A two-dimensional donor in a disc with a magnetic field: Temple and Lehmann bounds

In effective atomic units, H = ½(−i∇ + A)² − 1/r acts in the 2D continuum region r < 1, with ψ = 0 at r = 1. The vector potential A_φ = 4r describes a uniform field B = 8. States go as e^(imφ). Enclose E, the lowest level with m = 1. Levels are counted within that sector.

Bounds, including intermediate ones, are rounded outwards (lower ones down, upper ones up). Gaps and percentages come from the printed numbers.

If E < ρ ≤ E₂, the second level, then (H − E)(H − ρ) ≥ 0. That gives Temple's E ≥ ⟨H⟩ − variance/(ρ − ⟨H⟩) whenever ⟨H⟩ < ρ. Here ½(m/r + A_φ)² = 0.5/r² + 4 + 8r². The terms 4 + 8r² are at least 4. Removing the wall at r = 1 lowers every level, to the Coulomb level n = 1 + 3/2 = 5/2, so E₂ ≥ −1²/(2·2.5²) + 4 = 3.920. A share 0.095 of the kinetic energy holds −1/r above its level n = 3/2, −(2/9)/0.095. The other 0.905 sees the empty cavity, whose second level exceeds 24.6, so E₂ ≥ 0.905·24.6 − (2/9)/0.095 + 4 ≥ 23.92. The tangent 1/r ≤ (7/32)/r² + 8/7 turns the empty cavity's Bessel order 1 into 3/4. That function's second positive zero exceeds 6.652, so E₂ ≥ 6.652²/2 − 8/7 + 4 ≥ 24.98. Rounding down, take ρ = 24.

Put r = x and write the radial function as r f(x). On 0 < x < 1,
  Hf = [−x f″ − 3f′ − (2 − 8x − 16x³)f]/(2x).
The measure is x³ dx, and f needs f(1) = 0. The first three basis functions are
  f₁ = 1 − x,  Hf₁ = (1/2)/x + 5 − 4x + 8x² − 8x³
  f₂ = x − x²,  Hf₂ = −(3/2)/x + 3 + 5x − 4x² + 8x³ − 8x⁴
  f₃ = x² − x³,  Hf₃ = −4 + (13/2)x + 5x² − 4x³ + 8x⁴ − 8x⁵
i, j | ⟨fᵢ, fⱼ⟩ | ⟨fᵢ, Hfⱼ⟩ | ⟨Hfᵢ, Hfⱼ⟩
1, 1 | 1/60 | 173/840 | 1469/504
1, 2 | 1/105 | 323/2520 | 3125/1386
2, 2 | 1/168 | 239/2520 | 6961/3080
1, 3 | 1/168 | 109/1260 | 6899/3696
2, 3 | 1/252 | 659/9240 | 305293/144144
3, 3 | 1/360 | 51/880 | 98216/45045

Alone, f₁ has ⟨H⟩ = 173/14 ≈ 12.36 and variance 22.18. Subtracting 22.18/11.64 ≈ 1.91 gives E ≥ 10.45.
The 2×2 secular equation 54ε² − 2319ε + 19712 = 0 has roots 11.674 and 31.272 (rounded up), so E ≤ 11.674. Lehmann's vector, which maximizes the Temple bound, is near
  f = 3f₁ − 2f₂ = 3 − 5x + 2x²,
  Hf = (9/2)/x + 9 − 22x + 32x² − 40x³ + 16x⁴,
with ⟨H⟩ = 1751/150 ≈ 11.673 and variance 1.764. Subtracting 1.764/12.33 ≈ 0.143 gives E ≥ 11.530.
The 3×3 secular equation ε³ − 105.7273ε² + 2999.428ε − 22187.37 ≈ 0 has roots 11.664, 29.435 and 64.630 (rounded up), so E ≤ 11.664. Lehmann's vector is near
  f = 2f₁ − f₃ = 2 − 2x − x² + x³,
  Hf = 1/x + 14 − (29/2)x + 11x² − 12x³ − 8x⁴ + 8x⁵,
with ⟨H⟩ = 29701/2530 ≈ 11.7395 and variance 1.828. Subtracting 1.828/12.26 ≈ 0.1491 gives E ≥ 11.590.

More polynomials close the gap, which is given relative to Δ = E₂ − E ≈ 17.0:
functions | Ritz upper | Temple with Ritz's vector | Lehmann lower | gap/Δ | seconds
1 | 12.4 | 10.4 | 10.4 | 0.12 | 0.001
2 | 11.68 | 11.52 | 11.54 | 0.0082 | 0.002
3 | 11.664 | 11.511 | 11.591 | 0.0043 | 0.003
4 | 11.65088 | 11.64936 | 11.65017 | 4.2e-5 | 0.004
6 | 11.650837 | 11.650804 | 11.650823 | 8.2e-7 | 0.008
8 | 11.650836057 | 11.650835936 | 11.650836009 | 2.8e-9 | 0.01

The lower bound that each floor gives, with three functions (the last is min Hψ/ψ for a polynomial with one node):
floor | ρ | Lehmann
free atom | 3.92 | no bound
shared kinetic energy | 23.92 | 11.5909
inverse-square tangent | 24.98 | 11.6019
local energy | 28.6 | 11.6400
At ρ = 24, raising the lower bound from 11.591 to 11.650836009 closes 82% of the 3-function gap.

Local-energy bounds on the same level as the outer wall moves:
outer wall's r | lower | upper
0.7 | 17.250 | 17.251
0.9 | 12.732 | 12.733
1 | 11.650 | 11.651
1.3 | 10.368 | 10.369